Band minimum with Rashba spin–orbit coupling, in a hexagonal lattice with plane group p6mm

A spin-½ particle in the infinite plane has H = p² + p₁σy − p₂σx + V, where p₁ and p₂ are the components of −i∇ along ∇x and across it (on the side of ∇y), and

V = 0.8 C₁ + 0.3 C₂
C₁ = cos x + cos y + cos(x − y)
C₂ = cos(4x − 2y) + cos(2x − 4y) + cos(2x + 2y)

The coordinates are the phases bᵢ·r of the cell's reciprocal basis, so ∇² = ∂x² + ∂x∂y + ∂y², with energies in units of ħ²b₁²/2m. Reciprocal vectors G = (h, j) have integer entries, and |G|² = h² + hj + j². Bound its least energy E₁ over all Bloch vectors.

Bounds are rounded outwards (lower ones down, upper ones up), and squared distances are rounded up. Percentages come from the printed numbers.

Term by term V ≥ −(0.8×3 + 0.3×3) = −3.3, and subdividing the cell proves V ≥ v = −1.33. First bound E₀, the least energy of p² + V, whose eigenfunction is positive and so fully symmetric.

function | t = p² | mean square
f₁ = 1 | 0 | 1
f₂ = cos x + cos y + cos(x − y) | 1 | 3/2
f₃ = cos(2x − y) + cos(x − 2y) + cos(x + y) | 3 | 3/2
f₄ = cos 2x + cos 2y + cos(2x − 2y) | 4 | 3/2
f₅ = cos(3x − 2y) + cos(3x − y) + cos(2x − 3y) + cos(2x + y) + cos(x − 3y) + cos(x + 2y) | 7 | 3
f₆ = cos(4x − 2y) + cos(2x − 4y) + cos(2x + 2y) | 12 | 3/2
f₇ = cos(4x − 3y) + cos(4x − y) + cos(3x − 4y) + cos(3x + y) + cos(x − 4y) + cos(x + 3y) | 13 | 3
f₈ = cos(5x − 3y) + cos(5x − 2y) + cos(3x − 5y) + cos(3x + 2y) + cos(2x − 5y) + cos(2x + 3y) | 19 | 3

C₁f₁ = f₂
C₂f₁ = f₆
Vf₁ = 0.8 f₂ + 0.3 f₆
C₁f₂ = (3/2) f₁ + f₂ + f₃ + (1/2) f₄
C₂f₂ = (1/2) f₅ + (1/2) f₇ + (1/2) f₈
Vf₂ = 1.2 f₁ + 0.8 f₂ + 0.8 f₃ + 0.4 f₄ + 0.15 f₅ + 0.15 f₇ + 0.15 f₈

Orthogonal to f₁ and f₂, p² + V ≥ t + v ≥ 3 − 1.33 = 1.67. So E = −0.506 is a lower bound if the Schur complement of p² + V − E on f₁ and f₂ is nonnegative. Each other function lowers that by at most the product of its couplings over t + v − E, which leaves [[a, b], [b, c]], with
a = 0.506 − 0.135/11.176 ≥ 0.4939
c = 3.459 − 0.96/2.176 − 0.24/3.176 − 0.0675/6.176 − 0.0675/12.176 − 0.0675/18.176 ≥ 2.922
b = 1.2
As a > 0 and ac ≥ b², E₀ ≥ −0.506. From above, f₁ + u f₂ has energy (2.4 u + 2.7 u²)/(1 + 1.5 u²), and u = −0.36 gives E₀ ≤ −0.430. More functions give −0.4731 ≤ E₀ ≤ −0.4730.

Without V the least energy is min [p² − |p|] = −0.25, so E₁ ≥ −1.580. Multiplying the minimizing spinor plane wave by that eigenfunction gives E₁ ≤ E₀ − 0.25 ≤ −0.723. Completing squares, H = (p₁ + 0.5σy)² + (p₂ − 0.5σx)² − 0.5 + V. A gauge field, even a matrix one, can't bring the kinetic energy below that of the spinor's modulus, so this diamagnetic inequality gives E₁ ≥ E₀ − 0.5 ≥ −0.974. Or give a share s of p² to the spin terms and the rest to V, and add the two parts' least energies. These rows include the best of s = 0.1, 0.2, …, 0.9:

s | spin part ≥ | lattice part ≥ | E₁ ≥
0.5 | −0.500 | −0.617 | −1.117
0.7 | −0.358 | −0.711 | −1.069
0.9 | −0.278 | −0.883 | −1.161

V's symmetries, with the spin turned to match, and time reversal leave 1/12 of the zone, a triangle with corners Γ = (0, 0), M = (1/2, 0) and K = (1/3, 1/3). Keep 218 spinor waves, and use H ≥ p² − |p| − 1.33 on the rest, with |p| ≥ |G| − max |k|, in a Schur complement at energy 0.4, to get a lower matrix. Cut the domain into cells, and let μ be the lower matrix's least eigenvalue at k, which is at most the lowest band there. For any point c, μ − |k − c|² is concave in k, so its least value at the corners bounds the whole cell. With rounded entries, eight triangles give E₁ ≥ −0.857:

corners | μ there | c | squared distance to c | least difference
Γ, M, (1/6, 1/6) | −0.704, −0.811, −0.808 | (0.34, 0.04) | 0.131, 0.021, 0.025 | −0.835
(1/6, 1/6), (1/3, 1/12), (1/4, 1/4) | −0.808, −0.821, −0.842 | (1/4, 1/4) | 0.021, 0.021, 0 | −0.842
(1/4, 1/4), (1/3, 1/12), (1/3, 5/24) | −0.842, −0.821, −0.845 | (0.32, 0.22) | 0.004, 0.018, 0.001 | −0.846
(1/4, 1/4), (1/3, 5/24), K | −0.842, −0.845, −0.854 | (0.32, 0.32) | 0.015, 0.012, 0.001 | −0.857
(1/3, 1/12), (5/12, 1/6), (1/3, 5/24) | −0.821, −0.843, −0.845 | (0.36, 0.2) | 0.018, 0.003, 0.001 | −0.846
(1/3, 1/12), M, (5/12, 1/6) | −0.821, −0.811, −0.843 | (5/12, 1/6) | 0.021, 0.021, 0 | −0.843
(1/3, 5/24), (3/8, 1/4), K | −0.845, −0.851, −0.854 | (0.33, 0.31) | 0.011, 0.003, 0.001 | −0.856
(1/3, 5/24), (5/12, 1/6), (3/8, 1/4) | −0.845, −0.843, −0.851 | (3/8, 1/4) | 0.006, 0.006, 0 | −0.851

Ritz's value at K gives E₁ ≤ −0.853775. The slack is the distance to the best upper bound, as a share of E₀ − E₁ ≈ 0.381. Now bisect the worst cell repeatedly, each half keeping its parent's bound if that is better. Here the corner values and distances aren't rounded.

method | E₁ ≥ | slack | time
diamagnetic | −0.974 | 32% | –
sharing, s = 0.7 | −1.069 | 56% | –
one triangle | −0.879 | 6.6% | 56 ms
eight triangles | −0.85471 | 0.25% | 0.6 s
30 triangles | −0.853784 | 0.0024% | 2.2 s

So −0.853784 ≤ E₁ ≤ −0.853775. At Γ the band is at least −0.704, so the minimum isn't there. The spin terms gain between 1.52 and 1.53 times what they do without V. At other couplings:

spin–orbit terms times | E₀ − E₁ | without V | a near-best k
0.5 | [0.082, 0.083] | 0.063 | (0.17, 0.17)
1 | [0.380, 0.381] | 0.250 | (0.33, 0.33)
1.5 | [0.756, 0.757] | 0.563 | (0.13, 0.09)